Electrons at fillings 1/7, 3/10 and 1/2 of the lowest Landau level, with Rytova–Keldysh screening

Spin-polarized electrons on the infinite plane are confined to the lowest Landau level, with ν particles per flux quantum. Lengths are in magnetic lengths ℓ, and energies in e²/ℓ. The sheet is polarizable, with screening length 0.5. The pair potential is v(r) = ∫₀^∞ exp(−z) dz/√(r² + 0.25z²), with transform v̂(k) = 2π/(k(1 + 0.5k)). We bound ε, the least interaction energy per particle less the uniform mean field, in this projected model.

Bounds are rounded outwards: lower ones and their terms down, and upper ones (the trial states' energies) up. Gaps and percentages come from the printed numbers.

The guiding centres Rⱼ have a structure factor s = ⟨|Σⱼ exp(ik·Rⱼ)|²⟩/N ≥ 0, averaged over angles and without the mean density's peak. Write x = k² and [f] = ∫s f exp(−x/2) dx. A particle has on average aₘ = 2ν − 2(−1)ᵐ + [Lₘ] ≥ 0 partners of relative angular momentum m, with Laguerre's Lₘ(x). The statistics make aₘ = 0 for even m. With U = v̂/(4π), ε = ε₀ + [U]/2, where ε₀ = −½∫U exp(−x/2) dx = −0.46687, rounded down. Since s ≥ 0, any W ≤ U has [W] ≤ [U]. A certificate is a W whose moment the constraints bound from below. Interval arithmetic proves each inequality for all x > 0.

Those are the pair constraints. For three-fermion operators O, ⟨O†O + OO†⟩ ≥ 0 gives matrix conditions on the same unknowns. T2 is for a pair with odd m and a hole with angular momentum j about it, up to some m + j. Its diagonal is aₘ/4 + [ψ] ≥ 1, where ψ = 2(i!/(i + l)!) xˡ Lᵢ⁽ˡ⁾(x)² exp(−x/2), i = min(m, j) and l = |m − j|. T1 is for three particles, up to some total angular momentum, and starts with 3a₁ + a₃ ≥ 16 − 16/(3ν).

ν = 1/7.
W = 0.341L₀ + 0.102L₁ + 0.034L₂ + 0.011L₃ = 0.488 − 0.203x + 0.067x²/2 − 0.011x³/6 ≤ U

x | 0.5 | 1 | 1.5 | 2 | 4 | 7.3 | 10 | 15
U | 0.5224 | 0.3333 | 0.2532 | 0.2071 | 0.1250 | 0.0787 | 0.0613 | 0.0440
W | 0.3946 | 0.3167 | 0.2527 | 0.2013 | 0.0947 | 0.0781 | −0.0253 | −1.207

So [W] = 0.524 − 0.976ν + 0.102a₁ + 0.011a₃, and ε ≥ −0.46687 + 0.19228 = −0.27459.

ν = 3/10. Use T2 for m = 1 and j = 2, with ψ = x(2 − x)² exp(−x/2). The optimum with pair constraints alone violates it, with a₁/4 + [ψ] = 0.909.
W = 0.293L₀ + 0.072L₁ + 0.014L₂ + 0.002L₃ + 0.012ψ = 0.381 − 0.106x + 0.02x²/2 − 0.002x³/6 + 0.012ψ ≤ U

x | 0.5 | 1 | 2.2 | 4 | 6.5 | 13
U | 0.5224 | 0.3333 | 0.1936 | 0.1250 | 0.0862 | 0.0495
W | 0.3410 | 0.2919 | 0.1930 | 0.1217 | 0.0842 | −0.0110

So [W] = 0.478 − 0.762ν + 0.069a₁ + 0.002a₃ + 0.012(a₁/4 + [ψ] − 1), and ε ≥ −0.46687 + 0.12470 = −0.34217.

ν = 1/2. Use T2 for m = 1 and j = 4, with ψ = (1/12)x³(4 − x)² exp(−x/2). The optimum with pair constraints alone violates it, with a₁/4 + [ψ] = 0.568.
W = 0.2656L₀ + 0.06775L₁ + 0.011L₂ + 0.0211L₃ + 0.0178ψ = 0.36545 − 0.15305x + 0.0743x²/2 − 0.0211x³/6 + 0.0178ψ ≤ U

x | 0.5 | 1 | 2 | 2.9 | 4 | 5.4 | 7 | 10
U | 0.5224 | 0.3333 | 0.2071 | 0.1586 | 0.1250 | 0.0995 | 0.0814 | 0.0613
W | 0.2995 | 0.2541 | 0.1973 | 0.1585 | 0.1226 | 0.0993 | 0.0465 | −0.6069

So [W] ≥ 0.14038 + 0.0178(a₁/4 + [ψ] − 1) + 0.0211(3a₁ + a₃ − 16/3), and ε ≥ −0.46687 + 0.07019 = −0.39668.

Upper bounds come from Hartree–Fock states. Uniform occupation gives νε₀, and each density wave adds its direct energy less its exchange.

State | ν = 1/7 | ν = 3/10 | ν = 1/2
uniform occupation | −0.0666 | −0.1400 | −0.2334
stripes | −0.2132 (period 5.9) | −0.2870 (period 4.5) | −0.3455 (period 4.2)
triangular Wigner crystal | −0.2478 | −0.3149 | −0.3549
triangular crystal of 2-particle bubbles | −0.1590 | −0.2769 | −0.3488

Optimized lower bounds follow, first from the pair constraints up to a given m, and last with one group of them left out.

Constraints | ν = 1/7 | ν = 3/10 | ν = 1/2 | Time
s ≥ 0 alone | −0.4669 | −0.4669 | −0.4669 | –
m ≤ 1 | −0.3078 | −0.3547 | −0.4044 | 0.03 s
m ≤ 3 | −0.2742 | −0.3429 | −0.4044 | 0.04 s
m ≤ 5 | −0.2625 | −0.3424 | −0.4044 | 0.04 s
m ≤ 7 | −0.2581 | −0.3420 | −0.4013 | 0.05 s
m ≤ 11 | −0.2564 | −0.3419 | −0.4011 | 0.08 s
m ≤ 15 | −0.2564 | −0.3417 | −0.4011 | 0.09 s
m ≤ 19 | −0.2563 | −0.3417 | −0.4011 | 0.1 s
pairs and T1 to 15 | −0.2563 | −0.3417 | −0.3881 | 0.2 s
pairs and T2 to 4 | −0.2563 | −0.3410 | −0.4000 | 0.1 s
pairs and T2 to 10 | −0.2563 | −0.3371 | −0.3847 | 0.3 s
pairs and T1 to 15 and T2 to 16 | −0.2561 | −0.3350 | −0.3836 | 0.9 s
m ≤ 19 without the statistics' zeros | −0.2563 | −0.3420 | −0.4039 | –
m ≤ 19 without aₘ ≥ 0 | −0.3543 | −0.3749 | −0.4012 | –

With gaps relative to the best trial state's gain over uniform occupation:
At ν = 1/7, −0.2561 ≤ ε ≤ −0.2478 (4.6%); T1 and T2 close 2.4% of the gap that pairs leave.
At ν = 3/10, −0.3350 ≤ ε ≤ −0.3149 (11%); T1 and T2 close 25% of the gap that pairs leave.
At ν = 1/2, −0.3836 ≤ ε ≤ −0.3549 (24%); T1 and T2 close 38% of the gap that pairs leave.

The first amplitudes at the relaxations' optima are uncertified, and 0 means under 0.0005.

m | 1 | 3 | 5 | 7
pseudopotential Vₘ | 0.419 | 0.271 | 0.215 | 0.184
ν = 1/7: aₘ with pair constraints | 0 | 0 | 0 | 0
with T1 and T2 | 0 | 0 | 0 | 0
in the best trial state | 0 | 0.01 | 0.10 | 0.39
ν = 3/10: aₘ with pair constraints | 0 | 0 | 3.73 | 2.56
with T1 and T2 | 0 | 0.85 | 2.38 | 1.22
in the best trial state | 0.17 | 1.05 | 1.92 | 1.68
ν = 1/2: aₘ with pair constraints | 0.17 | 4.63 | 1.59 | 0
with T1 and T2 | 0.71 | 3.20 | 2.04 | 1.28
in the best trial state | 1.18 | 2.57 | 1.99 | 1.50